Making a bootstrap see the offset charge of a loop of three Josephson junctions

Superconducting islands 1 and 2 and the ground, 0, are joined by the junctions 1–0, 1–2 and 2–0. A junction of the default area, 1, has capacitance C and Josephson energy 0.5, in units of e²/2C. H = 4(n − g)ᵀc⁻¹(n − g) + V, where c is the capacitance matrix in units of C, nⱼ = −i ∂/∂φⱼ counts Cooper pairs, with no cut-off, the offset charges are g = (0.25, 0), and
  V = −0.5 cos φ₁ − 0.5 cos φ₂ − 0.5 cos(φ₁ − φ₂).
Bound the ground energy E₀.

Bounds, including those on the charging energy, ε and the shift, are rounded outwards (lower ones down, upper ones up). Gaps and percentages come from the printed numbers.

Here c = [2, −1; −1, 2], so the charging energy at g = 0 is (8n₁² + 8n₁n₂ + 8n₂²)/3. With the offsets it is (16n₁² + 16n₁n₂ + 16n₂² − 8n₁ − 4n₂ + 1)/6. With uⱼ = exp(iφⱼ), n − g has the same commutators as n, so squares alone can't prove more than the ground energy at g = 0. But charges are integers, which makes each of these products P nonnegative:
  n₁(n₁ − 1), n₂(n₂ − 1), (n₁ + n₂)(n₁ + n₂ − 1), (n₁ − n₂)(n₁ − n₂ − 1)

Subtracting
  0.4n₁(n₁ − 1) + 0.4(n₁ + n₂)(n₁ + n₂ − 1)
leaves the charging energy (56n₁² + 56n₁n₂ + 68n₂² − 16n₁ − 8n₂ + 5)/30, which is at least 0.1285 for all real n. Its offset can only raise the energy, so E₀ ≥ 0.1285 + min ε, where ε is the local energy of any exp F under (28n₁² + 28n₁n₂ + 34n₂²)/15 + V. Take
  F = 0.24 cos φ₁ + 0.2 cos φ₂ + 0.2 cos(φ₁ − φ₂)
  ∂₁F = −0.24 sin φ₁ − 0.2 sin(φ₁ − φ₂)
  ∂₂F = −0.2 sin φ₂ + 0.2 sin(φ₁ − φ₂)
  ε = (−2708 − 1975 cos φ₁ − 1715 cos φ₂ + 1008 cos 2φ₁ + 840 cos(φ₁ + φ₂) − 1715 cos(φ₁ − φ₂) + 850 cos 2φ₂ + 840 cos(2φ₁ − φ₂) + 1000 cos(φ₁ − 2φ₂) + 850 cos(2φ₁ − 2φ₂))/18750
A sum of squares proves ε ≥ −0.36, so E₀ ≥ −0.2315. On the charge states (−1, 1), (0, 0), (0, 1), (1, −1), (1, 0),
  H = [3.5, −0.25, −0.25, 0, 0; −0.25, 1/6, −0.25, −0.25, −0.25; −0.25, −0.25, 13/6, 0, −0.25; 0, −0.25, 0, 13/6, −0.25; 0, −0.25, −0.25, −0.25, 1.5],
and the vector (0.08, 1, 0.15, 0.14, 0.22) gives E₀ ≤ 0.019.

Level L imposes ⟨O†O⟩ ≥ 0 on products of up to L of V's exponentials, or up to L − 1 and one charge, and ⟨O†PO⟩ ≥ 0 on products of up to L − 1. The duals are checked exactly. The gap is the distance to the best upper bound, relative to the shift E₀(g) − E₀(0) ≈ 0.138.

L | free moments | lower bound without P | with P | gap | seconds
1 | 20 | −0.31 | −0.24 | 1.6 | 0.02
2 | 98 | −0.1671 | −0.0327 | 0.049 | 0.3
3 | 248 | −0.163617 | −0.026036 | 4.1×10⁻⁴ | 6

A trial state with all |nⱼ| ≤ 15 gives E₀ ≤ −0.025979. At g = 0, the last bound without P and a similar trial state put E₀(0) in [−0.163617, −0.163592], so the shift lies in [0.137556, 0.137638]. At level 2 the heaviest term with P is about 0.63 O†PO, with P = (n₁ + n₂)(n₁ + n₂ − 1) and O ≈ 1 − 0.1u₂⁻¹ − 0.1u₁⁻¹ + 0.1u₁⁻¹u₂, rounded to tenths and without any smaller terms.

kept at level 2 (selected cases) | lower bound | part of the full gain
no P | −0.1671 | 0%
only ⟨P⟩ ≥ 0 | −0.0842 | 61.7%
only single islands' P | −0.0398 | 94.7%
only P = n₁(n₁ − 1) | −0.0653 | 75.7%
only P = n₂(n₂ − 1) | −0.1671 | 0%
only P = (n₁ + n₂)(n₁ + n₂ − 1) | −0.0653 | 75.7%
everything | −0.0327 | 100%

The last optimum without P has ⟨n⟩ = g, and its least ⟨P⟩ is ⟨n₁(n₁ − 1)⟩ = −0.14, which no integer charge allows.

As the first offset varies:

g₁ | E₀, from level 2 and a trial state
0 | [−0.1671, −0.1635]
0.1 | [−0.1456, −0.1408]
0.2 | [−0.0801, −0.0741]
0.3 | [0.0228, 0.0299]
0.4 | [0.1419, 0.1491]